Which importance score picks the best cubic operators

Example 1: TiF⁺ at 3.50 Å (triplet), in 6-31G*

TiF⁺, with its nuclei 3.50 Å apart along z. We keep 10 electrons in 38 localized ROHF/6-31G* orbitals of the triplet, and freeze 20 core electrons. Filled in Hartree–Fock: 1 = σ(Ti–F), 2 = s(F), 3 = px(F), 4 = py(F). Half filled: 5 = dxy(Ti), 6 = dx²−y²(Ti). Empty: 7 = dz²(Ti), 8 = dyz(Ti), 9 = dxz(Ti), 10 = σ*(Ti–F). Outer (empty, and beyond the valence shells): 11–29 = s, px, py, pz, px′, py′, pz′, dxy, dyz, dz², dxz, dx²−y², f−3, f−2, f−1, f+0, f+1, f+2, f+3 on Ti; 30–38 = s, px, py, pz, dxy, dyz, dz², dxz, dx²−y² on F.

H is the Hamiltonian in these orbitals, defined by its integrals rounded to doubles, and E₀ is its lowest triplet energy, in this finite basis and not the continuum. Energies are in millihartree, measured from the Hartree–Fock energy, rounded to −947.31663 hartree. Hartree–Fock means the solution that our iterations reach, which need not be the lowest. Bounds are proved, rounding errors included, and other numbers are only computed. The bounds are rounded outwards, and the windows between them come from the printed numbers. A solve can stop short of its optimum, usually by under 0.1 millihartree, so two solves of the same program can differ slightly.

A lower bound L comes from a semidefinite program that writes H − L as a sum of squares, plus terms that vanish at this electron number and spin. The P, Q and G conditions supply the squares O†O in which O is a sum of terms a_p a_q (P), of terms a†_p a†_q (Q), or of terms a†_p a_q and a constant (G). The T2′ condition supplies (C + u)†(C + u) + (C + v)(C + v)†, whose three-body parts cancel. Here C is a sum of cubic terms a†_p a_q a_r, and u and v are sums of single annihilators. We take the state with S_z = S, and use the terms of T2′ that change S_z by ½. The dual program minimizes the energy over one- and two-electron density matrices that give the vanishing terms a zero mean and no allowed square a negative one. No real state need have these relaxed density matrices. A square's mean is a quadratic form in its coefficients, so each condition says that this form's matrix has no negative eigenvalue. To write it, we normal-order the terms with respect to Hartree–Fock, and count distinct products of spin-orbital operators as orthonormal.

An upper bound comes from a trial state, for which we try two or more choices of orbitals and starting point, suggested by a rough solve with T2′, and keep the most promising. Apart from the bound, we compute the state's second-order perturbation correction, from a random sample of its terms if there are too many to sum.

A selected-CI trial state of about 2 million determinants in natural orbitals gives E₀ ≤ −313.1, and second-order perturbation theory would lower its energy by 0.01. P, Q and G give E₀ ≥ −386.2, so the window between the bounds is 73.1 wide.

The whole T2′ matrix has rows for 38³ = 54872 index triples pqr. It gives E₀ ≥ −327.8, a window of 14.7. We now start from no triples, and add them in batches. In each round every score below proposes the remaining triples that it ranks highest, we solve with each proposal, and we keep the one that gains most. The batches' sizes are drawn at random, first as 2% to 4% of all triples and then as 45% to 90% of those that we have, and rounded to one figure. We stop once we have 97% of the whole matrix's gain, or when the next batch, before rounding, would take us past 70% of its triples. The triples pqr and prq go together, with the larger of their scores. We work out the scores with energies in hartree, and add 10⁻⁷ d_p d_q d_r to break ties. Here d_p is how far the trial state's occupation of p lies from Hartree–Fock's, plus 1 if p is half filled, and Γ_ps,qr = Σ_στ ⟨a†_pσ a†_sτ a_rτ a_qσ⟩ is the two-electron density matrix.
- median change: the median of d_p, d_q and d_r.
- product: d_p d_q d_r.
- occupied annihilators: how many of q and r are occupied in Hartree–Fock.
- amplitudes: the sum over s of the squared first-order amplitude (pq|sr)/(|f_p − f_q| + |f_s − f_r|), with f the diagonal of the spin-averaged Fock matrix, when q and r are occupied and p and s empty or the reverse.
- relaxed Γ: the sum of Γ_ps,qr² over s in the present relaxed density matrices, for p and s different from q and r.
- trial Γ: the sum of Γ_ps,qr² over s in the trial state, for p and s different from q and r.
- weighted eigenvectors: the triple's diagonal element in the whole T2′ matrix at the present relaxed density matrices, times its squared coefficient in the ten lowest eigenvectors, each weighted by the size of its eigenvalue, and averaged over pqr and prq.

In order of the orbitals, d = 0.796, 0.021, 0.024, 0.024, 1.003, 2.000, 0.991, 0.001, 0.001, 0.759, 0.012, 0.001, 0.001, 0.020, 0.001, 0.001, 0.001, 0.002, 0.000, 0.005, 0.000, 0.000, 0.000, 0.000, 0.000, 0.000, 0.000, 0.000, 0.000, 0.009, 0.015, 0.015, 0.013, 0.003, 0.004, 0.004, 0.004, 0.003.

Before trying a change, we find the lowest and the fifth-lowest eigenvalue of the enlarged T2′ matrix at the present relaxed density matrices, in thousandths. A negative eigenvalue is a violation, and any above −0.05 is shown as 0. For each proposal we also give its two highest triples, and its commonest patterns. A pattern such as e†ff says that p is an empty valence orbital and q and r are filled, and h is half filled, and o is outer.

Round 1, with a batch of at most 1000 triples.
score | highest triples | patterns | lowest eigenvalue | fifth
median change | (6,6,6) (5,6,6) | h†ho 22%, h†eo 11%, e†ho 11% | −124.7 | −28.9
product | (6,6,6) (6,6,5) | h†ho 9.2% | −27.8 | −1.2
occupied annihilators | (6,6,6) (6,6,5) | o†fh 38%, o†ff 17%, o†hh 11% | −31.0 | −2.9
amplitudes | (10,1,1) (1,10,10) | f†oo 33%, o†ff 20%, h†oo 13% | −5.1 | −1.4
relaxed Γ | (9,8,3) (8,9,4) | f†oo 12%, o†ff 12% | −110.2 | −25.2
trial Γ | (10,1,1) (1,10,10) | f†oo 21%, o†ff 16% | −7.3 | −2.4
weighted eigenvectors | (9,9,5) (8,8,5) | e†fe 8.6% | −205.1 | −151.2
Gains (here and below, from the unrounded bounds), largest first: relaxed Γ 13.6, weighted eigenvectors 9.3, trial Γ 7.1, median change 6.0, amplitudes 5.2, occupied annihilators 0.73, product 0.00.
The best proposal makes 1000 triples and gives E₀ ≥ −372.6, a window of 59.5.

Round 2, with a batch of at most 800 triples.
score | highest triples | patterns | lowest eigenvalue | fifth
median change | (6,6,6) (5,6,6) | h†ho 28%, o†hh 14%, h†eo 11% | −83.3 | −22.8
product | (6,6,6) (6,6,5) | h†ho 11% | −74.0 | −3.1
occupied annihilators | (6,6,6) (6,6,5) | o†fh 46%, o†hh 14%, o†ff 12% | −70.8 | −2.8
amplitudes | (7,6,6) (7,5,5) | f†oo 32%, h†oo 20%, o†ff 11% | −1.9 | −0.6
relaxed Γ | (8,10,9) (9,10,8) | f†oo 25%, o†ff 12% | −14.1 | −2.7
trial Γ | (11,1,1) (2,10,10) | f†oo 20% | −2.9 | −1.0
weighted eigenvectors | (5,6,5) (6,6,5) | e†eo 15% | −134.7 | −77.3
Gains, largest first: occupied annihilators 13.0, weighted eigenvectors 10.9, median change 6.8, product 5.0, relaxed Γ 4.4, trial Γ 2.8, amplitudes 1.9.
The best proposal makes 1800 triples and gives E₀ ≥ −359.6, a window of 46.5.

Round 3, with a batch of at most 2000 triples.
score | highest triples | patterns | lowest eigenvalue | fifth
median change | (6,7,6) (6,10,6) | h†ho 11%, e†ho 11%, e†eo 11% | −61.4 | −14.7
product | (6,7,6) (6,10,6) | h†ho 9.8% | −61.4 | −14.6
occupied annihilators | (27,5,4) (27,5,3) | o†ff 12%, f†ho 10% | −46.4 | −13.2
amplitudes | (6,7,7) (5,7,7) | f†oo 46%, f†eo 18%, h†oo 18% | −14.1 | −1.3
relaxed Γ | (9,10,8) (8,10,9) | f†oo 17%, e†oo 14%, o†fe 11% | −19.7 | −4.1
trial Γ | (2,10,10) (11,10,10) | f†oo 20%, o†fo 15%, e†oo 10% | −18.9 | −2.5
weighted eigenvectors | (8,8,5) (9,9,5) | e†eo 13% | −88.7 | −54.7
Gains, largest first: weighted eigenvectors 15.5, occupied annihilators 9.4, product 9.0, relaxed Γ 8.4, median change 8.0, trial Γ 5.6, amplitudes 2.4.
The best proposal makes 3799 triples and gives E₀ ≥ −344.1, a window of 31.0.

Round 4, with a batch of at most 3000 triples.
score | highest triples | patterns | lowest eigenvalue | fifth
median change | (6,36,6) (6,37,6) | f†fo 13%, h†fo 12%, e†fo 11% | −2.1 | −1.1
product | (5,14,6) (14,7,6) | o†ho 12% | −2.1 | −1.2
occupied annihilators | (27,5,4) (27,5,3) | o†ho 24%, h†fo 11% | −2.1 | −1.1
amplitudes | (6,22,22) (5,18,18) | f†oo 46%, h†oo 24%, f†eo 13% | −0.6 | −0.3
relaxed Γ | (37,4,4) (35,3,3) | f†oo 14%, e†oo 12%, o†fo 11% | −2.8 | −1.8
trial Γ | (11,10,10) (7,20,1) | o†fo 22%, f†oo 17%, e†oo 11% | −2.6 | −1.6
weighted eigenvectors | (9,31,3) (8,32,4) | o†fo 16%, o†oo 14%, e†fo 11% | −4.5 | −3.6
Gains, largest first: weighted eigenvectors 8.4, relaxed Γ 7.6, trial Γ 5.6, median change 3.2, occupied annihilators 3.1, product 2.3, amplitudes 1.1.
The best proposal makes 6798 triples and gives E₀ ≥ −335.7, a window of 22.6.

Round 5, with a batch of at most 4000 triples.
score | highest triples | patterns | lowest eigenvalue | fifth
median change | (6,38,6) (6,34,6) | f†fo 13% | −1.2 | −0.5
product | (2,10,5) (5,10,2) | o†ho 20%, o†eo 14%, h†oo 10% | −1.3 | −0.5
occupied annihilators | (27,5,4) (27,5,3) | o†ho 35%, o†fo 15% | −1.2 | −0.5
amplitudes | (6,22,22) (5,18,18) | f†oo 43%, h†oo 24%, f†eo 12% | −0.6 | −0.2
relaxed Γ | (37,4,4) (35,3,3) | e†oo 17%, f†oo 17%, o†fo 10% | −0.9 | −0.6
trial Γ | (7,20,1) (7,20,10) | o†fo 20%, f†oo 17%, o†oo 15% | −1.4 | −0.4
weighted eigenvectors | (5,24,5) (6,24,6) | o†oo 18%, o†fo 16%, o†eo 13% | −1.4 | −1.0
Gains, largest first: relaxed Γ 4.8, weighted eigenvectors 4.0, trial Γ 1.8, occupied annihilators 1.7, median change 1.1, product 0.96, amplitudes 0.47.
The best proposal makes 10798 triples and gives E₀ ≥ −330.9, a window of 17.8.

Round 6, with a batch of at most 9000 triples.
score | highest triples | patterns | lowest eigenvalue | fifth
median change | (6,38,6) (6,34,6) | o†oo 21%, o†fo 17%, o†ho 12% | −1.2 | −0.5
product | (5,14,1) (5,14,10) | o†ho 21%, o†eo 18%, o†fo 12% | −1.2 | −0.6
occupied annihilators | (27,5,4) (27,5,3) | o†fo 46%, o†ho 31% | −1.2 | −0.5
amplitudes | (6,22,22) (5,18,18) | f†oo 19%, o†ho 17%, h†oo 13% | −1.2 | −0.6
relaxed Γ | (16,9,5) (15,8,5) | o†oo 20%, o†eo 16%, o†fo 14% | −1.2 | −0.4
trial Γ | (7,31,20) (7,32,20) | o†oo 31%, o†fo 18%, o†eo 15% | −1.2 | −0.4
weighted eigenvectors | (5,33,1) (5,33,10) | o†oo 26%, o†fo 17%, o†eo 15% | −1.3 | −0.7
Gains, largest first: weighted eigenvectors 2.0, product 2.0, median change 1.6, occupied annihilators 1.6, amplitudes 1.4, relaxed Γ 1.4, trial Γ 1.2.
The best proposal makes 19797 triples and gives E₀ ≥ −328.9, a window of 15.8.

So 36% of the triples gain 57.3 of the possible 58.4, or 98%.

Example 2: NiB⁺ at 1.84 Å (triplet), in 6-31G

The definitions and methods carry over from above, with every symbol now referring to this example.

NiB⁺, with its nuclei 1.84 Å apart along z. We keep 12 electrons in 26 localized ROHF/6-31G orbitals of the triplet, and freeze 20 core electrons. Filled in Hartree–Fock: 1 = dxy(Ni), 2 = dyz(Ni), 3 = dxz(Ni), 4 = dz²(Ni), 5 = σ(Ni–B). Half filled: 6 = dx²−y²(Ni), 7 = sp(B). Empty: 8 = σ*(Ni–B), 9 = px(B), 10 = py(B). Outer (empty, and beyond the valence shells): 11–22 = s, px, py, pz, px′, py′, pz′, dxy, dyz, dz², dxz, dx²−y² on Ni; 23–26 = s, px, py, pz on B.

Energies are in millihartree, measured from the Hartree–Fock energy, rounded to −1530.84677 hartree.

A selected-CI trial state of about 1 million determinants in localized orbitals gives E₀ ≤ −256.4, and second-order perturbation theory would lower its energy by 1.1. P, Q and G give E₀ ≥ −333.7, so the window between the bounds is 77.3 wide.

The whole T2′ matrix has rows for 26³ = 17576 index triples pqr. It gives E₀ ≥ −268.7, a window of 12.3. We now start from no triples, and add them in batches.
- exchange: the exchange integral (pq|qp) times d_r.
- integrals: the sum of (pq|sr)² over s ≠ r.
- discrepancy: the sum over s of the squared difference between the present relaxed Γ_ps,qr and the trial state's.
- random: a random number.

In order of the orbitals, d = 0.017, 0.106, 0.106, 0.107, 0.094, 1.009, 1.068, 0.142, 0.123, 0.123, 0.013, 0.007, 0.007, 0.008, 0.001, 0.001, 0.002, 0.011, 0.011, 0.011, 0.011, 0.005, 0.007, 0.002, 0.002, 0.003.

Round 1, with a batch of at most 700 triples.
score | highest triples | patterns | lowest eigenvalue | fifth
exchange | (6,7,6) (1,7,1) | o†ho 21%, o†fo 13%, o†eo 10% | −26.4 | −11.7
integrals | (4,4,4) (6,6,4) | f†fo 18%, o†oo 14%, o†fo 13% | −39.3 | −7.6
relaxed Γ | (5,9,9) (5,10,10) | f†eo 17%, o†ff 15%, f†oo 10% | −39.1 | −17.0
trial Γ | (5,10,10) (5,9,9) | f†eo 19%, o†ff 14%, f†oo 10% | −33.6 | −15.8
discrepancy | (6,6,6) (1,2,1) | f†fe 11%, f†ff 10% | −68.0 | −33.2
weighted eigenvectors | (5,9,9) (5,10,10) | f†fe 13% | −77.3 | −41.3
random | (16,21,11) (14,16,11) | o†oo 23%, o†fo 12% | 0 | 0
Gains (here and below, from the unrounded bounds), largest first: weighted eigenvectors 16.2, discrepancy 12.6, relaxed Γ 8.1, trial Γ 6.3, exchange 4.8, integrals 4.7, random 0.00.
The best proposal makes 699 triples and gives E₀ ≥ −317.5, a window of 61.1.

Round 2, with a batch of at most 600 triples.
score | highest triples | patterns | lowest eigenvalue | fifth
exchange | (6,6,6) (1,6,1) | o†ho 38%, o†fo 16%, o†eo 12% | −5.7 | −4.2
integrals | (6,6,6) (6,22,6) | f†fo 22%, o†oo 22%, o†fo 15% | −5.5 | −3.3
relaxed Γ | (21,4,3) (19,4,2) | o†ff 23%, f†eo 19%, o†fh 13% | −9.1 | −6.3
trial Γ | (21,4,3) (19,4,2) | f†eo 20%, o†ff 20%, o†fh 11% | −8.7 | −4.7
discrepancy | (6,6,6) (2,2,1) | o†ff 13%, o†fh 11% | −8.5 | −4.9
weighted eigenvectors | (2,2,1) (3,3,1) | f†fo 12%, o†ff 11% | −11.6 | −8.3
random | (20,6,3) (16,12,10) | o†oo 24%, o†fo 15% | −1.7 | −1.2
Gains, largest first: relaxed Γ 12.7, discrepancy 11.1, weighted eigenvectors 10.8, trial Γ 9.8, integrals 8.1, exchange 6.0, random 1.2.
The best proposal makes 1298 triples and gives E₀ ≥ −304.7, a window of 48.3.

Round 3, with a batch of at most 700 triples.
score | highest triples | patterns | lowest eigenvalue | fifth
exchange | (6,6,6) (1,6,1) | o†ho 35%, o†fo 15%, o†eo 13% | −5.0 | −3.3
integrals | (6,6,6) (6,22,6) | o†oo 25%, f†fo 18%, o†fo 14% | −4.1 | −3.0
relaxed Γ | (3,18,10) (2,18,9) | f†oo 16%, o†fh 12%, o†ff 12% | −5.1 | −3.3
trial Γ | (1,18,7) (3,21,14) | f†oo 15%, o†fe 12% | −4.1 | −2.5
discrepancy | (6,6,6) (3,3,1) | f†fo 13%, o†fh 10% | −7.1 | −4.5
weighted eigenvectors | (3,3,1) (2,2,1) | f†fo 14% | −9.0 | −7.3
random | (17,17,7) (10,17,8) | o†oo 24%, o†fo 13%, o†eo 11% | −1.7 | −1.4
Gains, largest first: discrepancy 10.9, relaxed Γ 9.7, weighted eigenvectors 8.6, integrals 8.5, exchange 7.6, trial Γ 6.2, random 2.5.
The best proposal makes 1998 triples and gives E₀ ≥ −293.8, a window of 37.4.

Round 4, with a batch of at most 2000 triples.
score | highest triples | patterns | lowest eigenvalue | fifth
exchange | (20,20,7) (21,21,7) | o†ho 32% | −5.9 | −4.0
integrals | (6,22,6) (2,19,2) | o†oo 35%, o†eo 12%, o†fo 11% | −5.8 | −3.9
relaxed Γ | (1,18,14) (14,4,1) | f†oo 22% | −6.5 | −5.9
trial Γ | (3,21,14) (2,19,14) | f†oo 22% | −4.8 | −4.0
discrepancy | (22,1,1) (1,22,22) | f†oo 15%, f†fo 12%, o†fe 10% | −6.8 | −5.8
weighted eigenvectors | (4,6,1) (2,7,6) | f†fo 11% | −8.7 | −7.7
random | (24,23,22) (17,25,22) | o†oo 26%, o†fo 16% | −2.6 | −2.0
Gains, largest first: discrepancy 14.8, weighted eigenvectors 14.5, integrals 13.0, relaxed Γ 12.6, exchange 12.5, trial Γ 11.0, random 4.6.
The best proposal makes 3997 triples and gives E₀ ≥ −278.9, a window of 22.5.

Round 5, with a batch of at most 2000 triples.
score | highest triples | patterns | lowest eigenvalue | fifth
exchange | (22,22,7) (18,18,6) | o†ho 34%, o†eo 16%, o†fo 14% | −4.3 | −2.2
integrals | (20,20,4) (21,21,4) | o†oo 44%, o†eo 14%, o†fo 12% | −2.7 | −1.9
relaxed Γ | (2,19,14) (3,21,14) | f†oo 19% | −2.3 | −2.0
trial Γ | (3,21,14) (2,19,14) | f†oo 17%, o†fo 14% | −1.8 | −1.6
discrepancy | (1,23,18) (17,5,1) | f†oo 12%, o†fo 12% | −2.6 | −2.3
weighted eigenvectors | (4,6,1) (1,10,2) | o†fo 15%, e†fo 11% | −6.7 | −3.0
random | (14,9,1) (18,26,11) | o†oo 28%, o†fo 23%, o†eo 12% | −1.1 | −1.0
Gains, largest first: weighted eigenvectors 6.7, integrals 6.0, exchange 5.8, discrepancy 5.5, relaxed Γ 4.2, trial Γ 3.9, random 2.4.
The best proposal makes 5997 triples and gives E₀ ≥ −272.2, a window of 15.8.

Round 6, with a batch of at most 4000 triples.
score | highest triples | patterns | lowest eigenvalue | fifth
exchange | (18,18,6) (24,24,7) | o†fo 25%, o†eo 21%, o†ho 21% | −1.0 | −0.9
integrals | (20,20,20) (21,21,21) | o†oo 46%, o†fo 15%, o†eo 15% | −1.0 | −0.8
relaxed Γ | (21,20,3) (19,20,2) | o†fo 21%, f†oo 16% | −1.0 | −0.7
trial Γ | (18,20,1) (19,20,2) | o†fo 20%, f†oo 15%, o†eo 12% | −1.0 | −0.6
discrepancy | (4,26,6) (8,23,1) | o†fo 24%, f†oo 14% | −1.2 | −0.8
weighted eigenvectors | (8,22,7) (6,4,4) | o†fo 26%, o†oo 20%, o†eo 13% | −1.3 | −1.1
random | (18,24,24) (19,26,18) | o†oo 35%, o†fo 18%, o†eo 12% | −0.6 | −0.5
Gains, largest first: weighted eigenvectors 2.8, exchange 2.7, integrals 2.6, discrepancy 2.6, relaxed Γ 2.2, trial Γ 2.1, random 1.5.
The best proposal makes 9996 triples and gives E₀ ≥ −269.4, a window of 13.0.

So 57% of the triples gain 64.3 of the possible 65.0, or 99%.

Example 3: BC⁻ at 3.45 Å (triplet), in 6-31G

The definitions and methods carry over from above, with every symbol now referring to this example.

BC⁻, with its nuclei 3.45 Å apart along z. We keep 8 electrons in 16 localized ROHF/6-31G orbitals of the triplet, and freeze 4 core electrons. Filled in Hartree–Fock: 1 = s(B), 2 = px(B), 3 = s(C). Half filled: 4 = py(C), 5 = pz(C). Empty: 6 = py(B), 7 = pz(B), 8 = px(C). Outer (empty, and beyond the valence shells): 9–12 = s, px, py, pz on B; 13–16 = s, px, py, pz on C.

Energies are in millihartree, measured from the Hartree–Fock energy, rounded to −62.08545 hartree.

A selected-CI trial state of about 200,000 determinants in localized orbitals gives E₀ ≤ −190.9, and second-order perturbation theory would lower its energy by less than 0.01. P, Q and G give E₀ ≥ −252.5, so the window between the bounds is 61.6 wide.

The whole T2′ matrix has rows for 16³ = 4096 index triples pqr. It gives E₀ ≥ −216.0, a window of 25.1. We now start from no triples, and add them in batches.
- least change: the least of d_p, d_q and d_r.
- exchange: the exchange integral (pq|qp) times d_r.
- integrals: the sum of (pq|sr)² over s ≠ r.
- amplitudes: the sum over s of the squared first-order amplitude (pq|sr)/(|f_p − f_q| + |f_s − f_r|), with f the diagonal of the spin-averaged Fock matrix, when q and r are occupied and p and s empty or the reverse.
- discrepancy: the sum over s of the squared difference between the present relaxed Γ_ps,qr and the trial state's.

In order of the orbitals, d = 0.111, 1.790, 0.038, 1.011, 1.113, 0.992, 0.153, 0.824, 0.012, 0.005, 0.011, 0.008, 0.015, 0.017, 0.012, 0.013.

Round 1, with a batch of at most 100 triples.
score | highest triples | patterns | lowest eigenvalue | fifth
least change | (2,2,2) (2,5,2) | h†he 14% | −4.1 | −0.8
exchange | (5,5,2) (4,4,2) | o†ho 18%, o†fo 16%, e†he 12% | −50.1 | −26.7
integrals | (3,8,3) (8,8,8) | h†ho 16%, e†eo 12% | −38.0 | −17.9
amplitudes | (8,2,2) (2,8,8) | f†eo 14%, h†oo 12%, o†fh 12% | −0.8 | 0
relaxed Γ | (7,1,1) (1,7,7) | e†fh 10% | −18.3 | −0.5
discrepancy | (3,3,2) (6,6,1) | f†fe 20%, e†fe 14%, h†he 10% | −51.3 | −32.7
weighted eigenvectors | (1,7,7) (1,6,6) | f†fe 14%, e†fe 12%, f†ff 11% | −69.2 | −50.8
Gains (here and below, from the unrounded bounds), largest first: discrepancy 9.3, weighted eigenvectors 8.3, exchange 7.0, integrals 4.1, relaxed Γ 0.39, amplitudes 0.03, least change 0.01.
The best proposal makes 100 triples and gives E₀ ≥ −243.2, a window of 52.3.

Round 2, with a batch of at most 70 triples.
score | highest triples | patterns | lowest eigenvalue | fifth
least change | (2,2,2) (5,2,2) | h†he 14%, f†he 12%, h†fe 12% | −8.4 | −3.8
exchange | (7,7,2) (15,15,2) | o†ho 35%, o†fo 23%, o†eo 12% | −13.4 | −5.5
integrals | (8,8,8) (5,8,5) | h†ho 23%, f†fo 12%, o†eo 12% | −11.3 | −4.2
amplitudes | (8,2,2) (2,8,8) | o†fh 17%, f†oo 16%, h†oo 14% | −7.7 | −2.7
relaxed Γ | (7,1,1) (1,7,7) | f†he 14%, e†ff 14%, h†ee 11% | −34.5 | −12.8
discrepancy | (8,8,4) (8,8,5) | e†fh 11%, e†fe 11%, e†he 11% | −20.8 | −16.3
weighted eigenvectors | (1,7,7) (1,2,2) | f†he 11% | −43.0 | −28.7
Gains, largest first: weighted eigenvectors 2.6, discrepancy 1.7, relaxed Γ 1.4, exchange 1.2, integrals 1.2, amplitudes 0.82, least change 0.29.
The best proposal makes 170 triples and gives E₀ ≥ −240.6, a window of 49.7.

Round 3, with a batch of at most 100 triples.
score | highest triples | patterns | lowest eigenvalue | fifth
least change | (2,2,2) (2,5,5) | e†he 12%, f†he 10%, h†fe 10% | −14.0 | −7.5
exchange | (7,7,2) (15,15,2) | o†ho 32%, o†eo 32%, o†fo 16% | −8.8 | −3.4
integrals | (8,8,8) (5,8,5) | h†ho 16%, o†oo 16%, e†eo 12% | −8.5 | −3.0
amplitudes | (8,2,2) (2,8,8) | f†eo 16%, o†ff 14%, o†fh 14% | −5.7 | −3.4
relaxed Γ | (7,5,2) (5,8,7) | f†oo 14%, h†oo 12%, o†ff 10% | −8.0 | −5.7
discrepancy | (3,5,3) (2,2,2) | f†fo 22% | −10.2 | −8.3
weighted eigenvectors | (7,8,8) (2,2,2) | f†fo 10% | −18.6 | −12.5
Gains, largest first: relaxed Γ 4.1, weighted eigenvectors 3.2, discrepancy 2.1, exchange 1.9, amplitudes 1.7, integrals 1.4, least change 0.48.
The best proposal makes 270 triples and gives E₀ ≥ −236.5, a window of 45.6.

Round 4, with a batch of at most 100 triples.
score | highest triples | patterns | lowest eigenvalue | fifth
least change | (2,2,2) (2,5,5) | e†he 20%, f†he 10%, h†fe 10% | −14.0 | −9.4
exchange | (7,7,2) (15,15,2) | o†ho 32%, o†eo 32%, o†fo 16% | −9.3 | −3.8
integrals | (8,8,8) (5,8,5) | h†ho 16%, o†oo 16%, e†eo 14% | −8.8 | −2.6
amplitudes | (8,5,5) (8,4,4) | f†eo 24%, f†oo 14%, h†eo 14% | −3.3 | −2.3
relaxed Γ | (8,15,14) (15,8,4) | f†eo 12% | −9.3 | −4.9
discrepancy | (3,5,3) (8,6,2) | f†fo 26% | −10.8 | −6.8
weighted eigenvectors | (7,8,4) (6,8,8) | f†eo 12%, e†he 10% | −17.0 | −13.1
Gains, largest first: relaxed Γ 3.1, weighted eigenvectors 2.6, discrepancy 2.5, exchange 2.3, integrals 1.9, amplitudes 1.4, least change 0.40.
The best proposal makes 369 triples and gives E₀ ≥ −233.3, a window of 42.4.

Round 5, with a batch of at most 200 triples.
score | highest triples | patterns | lowest eigenvalue | fifth
least change | (2,2,2) (2,5,5) | f†he 9.0%, e†fe 9.0%, e†he 9.0% | −14.2 | −9.7
exchange | (7,7,2) (15,15,2) | o†fo 20%, o†ho 16%, o†eo 16% | −9.0 | −4.0
integrals | (8,8,8) (5,8,5) | o†oo 22%, e†eo 12%, o†fo 12% | −8.9 | −3.5
amplitudes | (8,5,5) (8,4,4) | f†eo 22%, h†eo 17%, o†fh 14% | −13.8 | −2.3
relaxed Γ | (16,5,2) (14,5,2) | f†eo 11% | −7.7 | −5.7
discrepancy | (3,5,3) (2,2,2) | f†fo 20% | −9.0 | −6.2
weighted eigenvectors | (7,8,8) (7,8,4) | e†eo 9.0% | −17.1 | −12.1
Gains, largest first: relaxed Γ 4.7, integrals 4.2, discrepancy 4.0, exchange 3.9, weighted eigenvectors 3.8, least change 1.9, amplitudes 1.7.
The best proposal makes 568 triples and gives E₀ ≥ −228.6, a window of 37.7.

Round 6, with a batch of at most 400 triples.
score | highest triples | patterns | lowest eigenvalue | fifth
least change | (2,2,2) (2,5,5) | f†fe 6.5%, e†fe 6.5% | −14.7 | −8.3
exchange | (7,7,2) (15,15,2) | o†eo 23%, o†ho 20%, o†fo 10% | −9.4 | −5.6
integrals | (8,8,8) (5,8,5) | o†oo 17%, o†fo 16%, o†eo 16% | −9.7 | −4.4
amplitudes | (8,5,5) (8,4,4) | f†oo 22%, f†eo 14%, h†oo 14% | −12.7 | −2.1
relaxed Γ | (3,13,7) (1,5,4) | f†eo 8.5% | −14.4 | −3.2
discrepancy | (2,2,2) (3,5,3) | f†fo 16%, e†eo 11% | −9.0 | −5.7
weighted eigenvectors | (7,8,8) (7,8,4) | o†he 9.0% | −16.2 | −10.0
Gains, largest first: integrals 7.9, weighted eigenvectors 5.7, exchange 5.4, discrepancy 5.2, relaxed Γ 4.0, least change 2.8, amplitudes 1.5.
The best proposal makes 967 triples and gives E₀ ≥ −220.7, a window of 29.8.

Round 7, with a batch of at most 800 triples.
score | highest triples | patterns | lowest eigenvalue | fifth
least change | (2,5,5) (4,2,2) | f†fo 5.8%, e†fo 5.8%, e†eo 5.8% | −16.8 | −4.8
exchange | (10,10,5) (10,10,4) | o†eo 14%, o†ho 12% | −4.4 | −3.3
integrals | (8,10,2) (16,16,12) | o†oo 16%, o†fo 11%, o†eo 11% | −16.8 | −4.9
amplitudes | (8,5,5) (8,4,4) | f†oo 15%, h†oo 11% | −17.0 | −3.9
relaxed Γ | (2,6,4) (7,6,3) | f†oo 11% | −17.2 | −4.9
discrepancy | (1,3,1) (3,3,1) | o†fe 7.5% | −17.2 | −4.9
weighted eigenvectors | (7,8,8) (7,8,4) | o†he 8.0% | −18.0 | −6.5
Gains, largest first: weighted eigenvectors 3.7, relaxed Γ 3.6, discrepancy 3.6, integrals 3.2, least change 2.5, exchange 2.4, amplitudes 1.8.
The best proposal makes 1766 triples and gives E₀ ≥ −217.0, a window of 26.1.

So 43% of the triples gain 35.5 of the possible 36.5, or 97%.